Two-electron density-matrix bounds for pentazole (N₅H) with N1–H at 2 Å, (10e, 10o)

The model geometry is planar C2v, with these bond lengths in Å: N1–N2, N1–N5 1.32; N2–N3, N4–N5 1.27; N3–N4 1.32; N1–H 1.01. Angle: N5–N1–N2 110°. From there N1–H is set to 2 Å, the pieces moving rigidly. H is the Coulomb Hamiltonian of 10 electrons in the 10 natural orbitals of a ¹A₁ CASSCF/6-31G solution, with 13 inner orbitals (7 a₁, 1 b₁, 5 b₂) kept full. This finite model is defined by its integrals in double precision, and its lower bounds say nothing about the continuum.

Orbitals (C2v labels; main atomic weights):
1 (a₁): σ(N2–N3, N4–N5); N3/N4 2p 48%, N2/N5 2p 42%
2 (b₂): mixed; N2/N3/N4/N5 2p 90%
3 (b₁): π(N–N); N3/N4 2p 81%, N2/N5 2p 17%
4 (a₂): π(N2–N3, N4–N5); N2/N5 2p 69%, N3/N4 2p 31%
5 (a₁): σ(N1–H); N1 2p 44%, H 1s 38%
6 (a₁): σ*(N1–H); H 1s 61%, N1 2p 26%
7 (b₁): π*(N–N); N2/N5 2p 60%, N1 2p 20%
8 (a₂): π*(N–N); N3/N4 2p 69%, N2/N5 2p 31%
9 (a₁): σ*(N2–N3, N4–N5); N2/N5 2p 34%, N3/N4 2p 31%, N3/N4 2s 15%
10 (b₂): σ*(N2–N3, N4–N5); N3/N4 2p 42%, N2/N5 2p 29%

The determinant Φ with occupations |2222200000⟩ lies at −272.2765 hartree. E is H's lowest singlet eigenvalue, in millihartree (mEh) from there, and −E will be called the correlation energy. How closely does each positivity condition bound E, and what does it forbid?

Energy bounds are rounded outwards (lower ones down, upper ones up). The gaps and percentages that follow come from the printed numbers, and are rounded down where marked ≥.

⟨H⟩ is linear in the one- and two-electron density matrices (the moments), so its minimum under conditions that every state obeys is a lower bound, here certified in interval arithmetic. The minimizing moments are called the optimum. With annihilators a, occupations n = a†a and their total N, ⟨B†B⟩ ≥ 0 for any linear combination B of monomials aa (D), a†a† (Q) or a†a (G). For aaa (T1) or a†aa (T2), the three-electron terms cancel in ⟨B†B + BB†⟩ ≥ 0. The moments are spin-invariant, and obey the sum rules ⟨X(N − 10)⟩ = ⟨XS_z⟩ = 0 for X = 1 or a†a. So the 10 electrons form 15 singlet and 30 triplet pairs, as do the 10 holes. The 722 distinct moments fill blocks of these sizes.
operators | A₁ | A₂ | B₁ | B₂
D, Q, spin 0 | 19 | 12 | 12 | 12
D, Q, spin 1 | 9 | 12 | 12 | 12
G, spin 0 | 28 | 24 | 24 | 24
G, spin 1 | 28 | 24 | 24 | 24
T1, spin 1/2 | 84 | 82 | 82 | 82
T1, spin 3/2 | 24 | 32 | 32 | 32
T2, spin 1/2 | 256 | 248 | 248 | 248
T2, spin 3/2 | 108 | 114 | 114 | 114

H couples Φ by V = 194 mEh to a function with occupations |2222020000⟩ that lies Δ = 461 above it, so those two alone reach about Δ/2 − √(V² + Δ²/4) = −71. Full CI (4,956 ¹A₁ functions) gives a state Ψ with the leading weights |2222200000⟩ 0.800, |2222020000⟩ 0.105, |2211201100⟩ 0.019, |2220202000⟩ 0.015, |2202200200⟩ 0.0092, |1122200011⟩ 0.0042 and occupations 1.977, 1.973, 1.939, 1.916, 1.766, 0.234, 0.075, 0.070, 0.026, 0.025. Ψ proves E ≤ −222.507 and is numerically exact, so a lower bound's gap to that is its own slack. Among cheaper upper bounds, CISD (99 functions) gives −194, CISDT (527 functions) gives −196 and CISDTQ (1,699 functions) gives −220.80.

In the ladder, Pauli caps each spin orbital at one electron. An eigenvalue is the least value of a condition's mean square over B with coefficients of norm 1, and the last column has those below −10⁻⁵ of the next two conditions, at each optimum.
conditions | E ≥ | gap | gap over −E | seconds | eigenvalues
D | −7777 | 7554.493 | 3395% | 0.3 | Q −4.0, G −20
D+Pauli | −5069 | 4846.493 | 2178% | 0.4 | Q −1.0, G −6.7
DQ | −2486 | 2263.493 | 1017% | 0.4 | G −4.0, T1 −0.50
DG | −250.1 | 27.593 | 12% | 0.5 | Q −0.052, T1 −0.061
DQG | −245.0 | 22.493 | 10% | 0.5 | T1 −0.022, T2 −0.032
DQG+T1 | −231.30 | 8.793 | 4.0% | 1.4 | T2 −0.0062
DQG+T2 | −223.733 | 1.226 | 0.55% | 11 | T1 −0.00009
DQG+T1+T2 | −223.723 | 1.216 | 0.55% | 12 | –

D alone lets orbital 2 [mixed] hold 4.90 electrons, and Pauli closes 36% of the D gap.

The D+Pauli optimum violates Q, for example on orbitals 2 [mixed] and 3 [π(N–N)]. For B = a†₂↑a†₃↑, B†B = (1−n₂↑)(1−n₃↑) = 1 − n₂↑ − n₃↑ + n₂↑n₃↑ has the mean 0.001 in Ψ, but −0.989 in that optimum. In all, Q closes 53% of the D+Pauli gap. Imposing this inequality alone gives E ≥ −5042, or 1.0% of the gain from Q. All of Q on these 2 orbitals gives E ≥ −5000, or 2.7% of that gain.

The DQ optimum violates G, for example on orbitals 3 [π(N–N)], 4 [π(N2–N3, N4–N5)] and 7, 8 [π*(N–N)]. Take B₁ = a†₃↑a₄↑ and B₂ = a†₇↓a₈↓.
rounded mean of | Ψ | DQ
B₁†B₁ = (1−n₃↑)n₄↑ = n₄↑ − n₃↑n₄↑ | 0.028 | −0.107
B₂†B₂ = (1−n₇↓)n₈↓ = n₈↓ − n₇↓n₈↓ | 0.033 | −0.164
B₁†B₂ = a†₄↑a₃↑a†₇↓a₈↓ = a†₄↑a†₇↓a₈↓a₃↑ | 0.006 | 0.527
The last column's −0.164 for B₂ is already impossible, and the cross term makes it worse. For B = B₁ − B₂, ⟨B†B⟩ = −0.107 − 0.164 − 2×0.527 = −1.325, against 0.049 in Ψ. In all, G closes 99.0% of the DQ gap. Imposing this 2×2 block alone gains next to nothing. All of G on these 4 orbitals gives E ≥ −2440, or 2.1% of the gain from G.

The DG optimum violates Q, for example on orbitals 4 [π(N2–N3, N4–N5)], 5 [σ(N1–H)] and 6 [σ*(N1–H)]. Take B₁ = a†₄↑a†₄↓ and B₂ = a†₅↑a†₆↓.
rounded mean of | Ψ | DG
B₁†B₁ = (1−n₄↑)(1−n₄↓) = 1 − n₄↑ − n₄↓ + n₄↑n₄↓ | 0.023 | 0.013
B₂†B₂ = (1−n₅↑)(1−n₆↓) = 1 − n₅↑ − n₆↓ + n₅↑n₆↓ | 0.001 | −0.003
B₁†B₂ = a₄↓a₄↑a†₅↑a†₆↓ = a†₅↑a†₆↓a₄↓a₄↑ | 0.000 | 0.023
The last column's −0.003 for B₂ is already impossible, and the cross term makes it worse. For B = B₁ − B₂, ⟨B†B⟩ = 0.013 − 0.003 − 2×0.023 = −0.036, against 0.024 in Ψ. In all, Q closes 18% of the DG gap. Imposing this 2×2 block alone gives E ≥ −249.9, or 3.9% of the gain from Q. All of Q on these 3 orbitals gives E ≥ −249.8, or 5.9% of that gain.

The DQG optimum violates T1, for example on orbitals 5 [σ(N1–H)], 6 [σ*(N1–H)] and 7 [π*(N–N)]. Take B₁ = a₇↑a₆↓a₆↑ and B₂ = a₇↑a₅↓a₅↑ (braces are anticommutators).
rounded mean of | Ψ | DQG
{B₁†, B₁} = n₆↑n₆↓n₇↑ + (1−n₆↑)(1−n₆↓)(1−n₇↑) = 1 − n₆↑ − n₆↓ − n₇↑ + n₆↑n₆↓ + n₆↑n₇↑ + n₆↓n₇↑ | 0.854 | 0.880
{B₂†, B₂} = n₅↑n₅↓n₇↑ + (1−n₅↑)(1−n₅↓)(1−n₇↑) | 0.144 | 0.105
{B₁†, B₂} = [n₇↑ + (1−n₇↑)]a†₆↑a†₆↓a₅↓a₅↑ = a†₆↑a†₆↓a₅↓a₅↑ | −0.319 | −0.319
In the last column the cross term's size exceeds the Cauchy–Schwarz limit √(0.880×0.105) = 0.304. For B = B₁ + 3B₂, ⟨B†B + BB†⟩ = 0.880 + 9×0.105 − 6×0.319 = −0.089, against 0.236 in Ψ. In all, T1 closes 61% of the DQG gap. Imposing this 2×2 block alone gains next to nothing. All of T1 on these 3 orbitals gives E ≥ −244.4, or 4.4% of the gain from T1.

The DQG optimum violates T2, for example on orbitals 5 [σ(N1–H)], 6 [σ*(N1–H)] and 7 [π*(N–N)]. Take B₁ = a†₅↑a₇↑a₆↑ and B₂ = a†₆↓a₇↑a₅↓.
rounded mean of | Ψ | DQG
{B₁†, B₁} = (1−n₅↑)n₆↑n₇↑ + n₅↑(1−n₆↑)(1−n₇↑) = n₅↑ − n₅↑n₆↑ − n₅↑n₇↑ + n₆↑n₇↑ | 0.854 | 0.885
{B₂†, B₂} = n₅↓(1−n₆↓)n₇↑ + (1−n₅↓)n₆↓(1−n₇↑) | 0.144 | 0.105
{B₁†, B₂} = [n₇↑ + (1−n₇↑)]a†₆↑a†₆↓a₅↓a₅↑ = a†₆↑a†₆↓a₅↓a₅↑ | −0.319 | −0.319
In the last column the cross term's size exceeds the Cauchy–Schwarz limit √(0.885×0.105) = 0.305. For B = B₁ + 3B₂, ⟨B†B + BB†⟩ = 0.885 + 9×0.105 − 6×0.319 = −0.084, against 0.236 in Ψ. In all, T2 closes 95% of the DQG gap. Imposing this 2×2 block alone gains next to nothing. All of T2 on these 3 orbitals gives E ≥ −244.8, or 0.9% of the gain from T2.

T2 closes 86% of the DQG+T1 gap. Its eigenvalue −0.0062 at that optimum belongs to B = 0.44 n₅↓a₅↑ − 0.38 n₆↓a₅↑ + 0.38 a†₅↓a₆↓a₆↑ − 0.36 n₆↑a₅↑ − 0.27 n₅↑a₆↑ + …

The optima's moments, here and above, are uncertified. In this selection, n with no arrow counts both spins, and S is an orbital's spin.
rounded mean of | Ψ | DQG+T1+T2 | DQG+T1 | DQG | DQ
n₁ | 1.977 | 1.976 | 1.975 | 1.973 | 1.000
n₂ | 1.973 | 1.972 | 1.968 | 1.968 | 1.000
n₃ | 1.939 | 1.938 | 1.935 | 1.925 | 1.000
n₄ | 1.916 | 1.914 | 1.909 | 1.894 | 1.000
n₅ | 1.766 | 1.765 | 1.763 | 1.758 | 1.000
n₆ | 0.234 | 0.235 | 0.239 | 0.246 | 1.000
n₇ | 0.075 | 0.077 | 0.082 | 0.098 | 1.000
n₈ | 0.070 | 0.071 | 0.074 | 0.079 | 1.000
n₉ | 0.026 | 0.027 | 0.029 | 0.031 | 1.000
n₁₀ | 0.025 | 0.025 | 0.026 | 0.028 | 1.000
a†₆↑a†₆↓a₅↓a₅↑ | −0.319 | −0.319 | −0.319 | −0.319 | −0.034
a†₇↑a†₇↓a₄↓a₄↑ | −0.128 | −0.128 | −0.132 | −0.152 | 0.034
a†₈↑a†₈↓a₃↓a₃↑ | −0.103 | −0.104 | −0.106 | −0.133 | 0.036
S₄·S₈ | −0.015 | −0.015 | −0.017 | −0.016 | 0.245
S₃·S₄ | −0.014 | −0.014 | −0.011 | −0.006 | 0.192

So −223.723 ≤ E ≤ −222.507. CISD provably holds at least 194/245.0 ≥ 79.1% of the correlation energy by DQG, and 194/223.723 ≥ 86.7% by DQG+T1+T2.